Second-order perturbation theory made rigorous: a lower bound on the ³P° energy of Ca¹⁴⁺

In Ca¹⁴⁺, N = 6 electrons move around a fixed nucleus of charge Z = 20. In atomic units their nonrelativistic Hamiltonian is H = Σ h_i + Σ 1/r_ij, with h = −½∇² − Z/r and the second sum over the 15 pairs. We bound E, the lowest energy with total spin S = 1, orbital angular momentum L = 1 and odd parity, in the continuum and not just in a basis set. H conserves those and the z components of S and L, so we fix them all. States and levels of H always mean those of this sector. Working is shown rounded, but the final bounds have been verified in interval arithmetic from the exact integrals. Bounds on E are rounded outwards, and the windows between them come from the printed numbers. Some other working uses unrounded values, so its last digits may not match, and a number printed as zero may only be small.

Shells and pairs
The levels of h are −Z²/2n², which is −200 for the K shell (1s) and −50 for the L shell (2s and 2p). Call everything orthogonal to them external, or X. There h ≥ −Z²/18 = −22.2. The lowest occupation of the shells is K²L⁴, with a one-electron energy of −(3/2)Z² = −600. Its only ³P° term comes from the configuration 1s² 2s 2p³. Call it Φ. Here are the hydrogenic pair states ψ, with the mean number of pairs that Φ has in each. The last column is the squared norm of the part of ψ/r₁₂ in which both electrons are external.
pair | number | ⟨r₁₂⟩ | ⟨1/r₁₂⟩ | both external
1s² ¹S | 1 | 0.1094 | 12.50 | 76.6
1s2s ¹S | 1/2 | 0.3085 | 4.636 | 14.5
1s2s ³S | 3/2 | 0.3131 | 3.759 | 0.395
1s2p ¹P° | 3/2 | 0.2554 | 5.197 | 7.55
1s2p ³P° | 9/2 | 0.2691 | 4.515 | 1.75
2s² ¹S | 0 | 0.4232 | 3.008 | –
2s2p ¹P° | 1/2 | 0.3363 | 3.828 | 5.13
2s2p ³P° | 5/2 | 0.4453 | 2.656 | 0.637
2p² ¹S | 2/3 | 0.3416 | 4.336 | 13.1
2p² ³P | 3/2 | 0.3609 | 3.281 | 1.44
2p² ¹D | 5/6 | 0.3532 | 3.703 | 5.14
The pairs 2s² ¹S and 2p² ¹S have the same symmetry. The element between them is 0.09438 for r₁₂.

The upper bound
Summed over the pairs, the repulsion is 12.50 + (1/2)·4.636 + (3/2)·3.759 + (3/2)·5.197 + (9/2)·4.515 + (1/2)·3.828 + (5/2)·2.656 + (2/3)·4.336 + (3/2)·3.281 + (5/6)·3.703 = 68.0, so the hydrogenic state has the energy −532.0. With Z − q in place of Z in its orbitals, it has −(3/2)(Z² − q²) + 3.401(Z − q). That is least at q = 1.13, and gives E ≤ −533.9. Hydrogenic orbitals with the separate charges 19.6 for 1s, 18.5 for 2s and 17.3 for 2p, made orthogonal in order of n, give E ≤ −535.3.

Floors under the other states
Bazley's inequality says that 1/r₁₂ ≥ Π(Π r₁₂ Π)⁻¹Π for any projector Π on pair states. For each pair we may choose Π according to where the other electrons are, since that commutes with everything that acts on the pair. Take Π to project on the KK, KL or LL pair states, whichever makes the number of K electrons 2. The resulting Hamiltonian conserves the occupation of the shells. With two K electrons, each pair within the K and L shells keeps a repulsion of 1/⟨r₁₂⟩. The exception is 2s² ¹S with 2p² ¹S, whose 2 × 2 matrix has to be inverted. That gives them 2.518 and 3.120, with −0.6957 between them. All other pairs keep nothing.

In K²L³X, the K and L electrons must have spin 1/2 or 3/2. Of such terms, 1s² 2s² 2p with 1s² 2p³ ²P° keeps the least repulsion, 9.143 + 3.241 + 3·3.194 + (1/2)·3.915 + (3/2)·3.716 + 2.518 + (1/2)·2.973 + (3/2)·2.246 = 36.9 in 1s² 2s² 2p, likewise 40.3 in 1s² 2p³, and −0.6 between them. The lower eigenvalue of that matrix is 36.8. In the same way, each other occupation that occurs in the sector has a floor under its energy.
occupation | one-electron energy ≥ | lowest term | repulsion kept | floor
K²L³X | −572.2 | 1s² 2s² 2p with 1s² 2p³ ²P° | 36.8 | −535.4
K²L²X² | −544.4 | 1s² 2s² with 1s² 2p² ¹S | 24.3 | −520.1
KL⁵ | −450.0 | – | 0 | −450.0
KL⁴X | −422.2 | – | 0 | −422.2
KL³X² | −394.4 | – | 0 | −394.4
L⁶ | −300.0 | – | 0 | −300.0
L⁵X | −272.2 | – | 0 | −272.2
L⁴X² | −244.4 | – | 0 | −244.4
Of the remaining occupations that symmetry doesn't rule out, K²LX³ has the lowest floor, −501.1.
Φ itself keeps a repulsion of 53.8, for an energy of −546.2. So far, then, E ≥ −546.2.

Treating Φ exactly
We needn't give up any repulsion in Φ. Let μ = ⟨Φ|H|Φ⟩ = −532.0, and let R = (H − μ)Φ be the residual. Divide the states orthogonal to Φ into parts, such that H is at least the operator that equals μ + g_c on part c, and let w_c be the squared norm of R in that part. For a state aΦ + Σ χ_c, completing the square in each χ_c gives
⟨H − μ + x⟩ ≥ x|a|² + Σ [2 Re(a⟨χ_c|R⟩) + (x + g_c)|χ_c|²] ≥ [x − Σ w_c/(x + g_c)]|a|².
So E ≥ μ − x whenever every x + g_c is positive and x ≥ Σ w_c/(x + g_c). This is the Feshbach–Schur, or Löwdin, bound. Each gap g_c is a floor less μ.

Since Φ is an eigenstate of Σ h_i, R is just the part of (Σ 1/r_ij)Φ that is orthogonal to Φ. Its weight in K²L²X² is (1/2)·5.13 + (5/2)·0.637 + (2/3)·13.1 + (3/2)·1.44 + (5/6)·5.14 = 19.4. Its weight in K²L³X can be estimated from the spherical mean Y(r) of the potential that an outer electron feels from the others. The external part of Y times its orbital has a squared norm of ⟨Y²⟩ less the part within K and L, which is 393.0 − 345.1 = 47.9 for 2s and 453.9 − 408.8 = 45.0 for 2p. That adds up to 183 over the outer electrons, and with exchange and the other moves it is 152. Its whole squared norm is the variance σ² = 320, and the lowest gap is g = −3.5. Temple's inequality needs a gap g well above zero, and is of no use here. Our inequality with a single part needs x(x − 3.5) = 320, or x = 19.7. But not all of R lies at the lowest floor. With one part for each occupation, x = 14.9:
part | weight w | gap g | w/(x + g)
K²L³X | 152 | −3.5 | 13.3
K²L²X² | 19.4 | 11.9 | 0.7
KL⁵ | 7.59 | 82.0 | 0.1
KL⁴X | 34.6 | 109.8 | 0.3
KL³X² | 27.1 | 137.5 | 0.2
L⁶ | 0.233 | 232.0 | 0.0
L⁵X | 2.50 | 259.8 | 0.0
L⁴X² | 76.6 | 287.5 | 0.3

Step 1
We can divide a part further by the hydrogenic shell n of its external electrons, counting the continuum as n = ∞. Beyond shell n, each has h ≥ −Z²/2(n + 1)². At each step we try separating the next shell wherever we can, as far as n = 4 for one external electron and n = 3 for two.

Fixing the angular momentum l of a lone external electron fixes the parity of the others and limits their L, which can rule out their lowest term. In each part of K²L³X that isn't yet divided by l, we try separating the l with the most weight among those that would raise the floor.

The Hamiltonian H′ behind the floors discards D = H − H′ ≥ 0, whose mean in Φ is Δ = 68.0 − 53.8 = 14.2. With P = |Φ⟩⟨Φ|, our bound amounts to dropping (1 − P)D(1 − P). If we drop (1 − τP)D(1 − τP) instead, R is multiplied by τ, and Φ loses (1 − τ)²Δ. Writing s = Σ w_c/(x + g_c), the condition becomes x ≥ (1 − τ)²Δ + τ²s, which at the best τ is x ≥ sΔ/(s + Δ).

Of the seven divisions that we try, we list the best two.
try | x falls by
separate n = 3 in K²L³X | 2.3
separate l = 1 in K²L³X | 0.4
use the discarded repulsion | 5.5
So we use the discarded repulsion. Then x = 9.4, with s = 27.5.

Step 2
Of the seven divisions that we try, we list the best three.
try | x falls by
separate n = 3 in K²L³X | 1.1
separate l = 1 in K²L³X | 0.3
separate n = 3 in K²L²X² | 0.0
So we separate n = 3 in K²L³X. Then x = 8.2, with:
part | weight w | gap g | w/(x + g)
K²L³X with n = 3 for X | 50.8 | −3.5 | 10.7
K²L³X with n ≥ 4 for X | 101 | 6.3 | 7.0

Step 3
The floors don't need any repulsion in Φ. So where Π would put a pair's electron back in the L shell to make K²L⁴, we can instead project on pairs with that electron in shell n = 3. The largest eigenvalue of r₁₂ is under 13.62/Z with a K partner and 16.81/Z with an L partner, so that shell's floor in K²L³X rises by 20(2/13.62 + 3/16.81) = 6.5. But Φ then keeps only its KK repulsion, so Δ grows to 58.9.

Of the eight divisions that we try, we list the best three.
try | x falls by
separate l = 1 in K²L³X with n = 3 for X | 0.2
separate n = 4 in K²L³X | 0.2
separate n = 3 in K²L²X² | 0.0
let the n = 3 electron of K²L³X feel the repulsion | −1.7
So we separate l = 1 in K²L³X with n = 3 for X, for which the lowest term is 1s² 2s 2p² ⁴P. Then x = 8.0, with:
part | weight w | gap g | w/(x + g)
K²L³X with l = 1 and n = 3 for X | 40.9 | −2.4 | 7.3
K²L³X with l ≠ 1 and n = 3 for X | 9.90 | −3.5 | 2.2

Step 4
Of the seven divisions that we try, we list the best three.
try | x falls by
separate n = 4 in K²L³X | 0.2
separate l = 1 in K²L³X with n ≥ 4 for X | 0.1
separate n = 3 in K²L²X² | 0.1
let the n = 3 electron of K²L³X feel the repulsion | −1.8
We keep a try only if it lowers x by at least 0.2, before rounding. Here none does, so we stop.

The proof
Take x = 8.1. The lowest gap of any state is −3.5, so every x + g_c is positive, and Σ w_c/(x + g_c) = 40.857/5.7380 + 9.9019/4.6378 + 101.25/14.360 + 19.350/19.958 + 7.5914/90.079 + 34.570/117.86 + 27.084/145.63 + 0.23312/240.08 + 2.5001/267.86 + 76.633/295.63 = 18.11. With Δ = 14.17, that makes sΔ/(s + Δ) = 7.95 ≤ x. So E ≥ μ − 8.1, with μ ≥ −532.0.

Result
−540.1 ≤ E ≤ −535.3. The window of 4.8 is 7.1% of the hydrogenic state's repulsion, where Bazley's inequality alone left 10.9.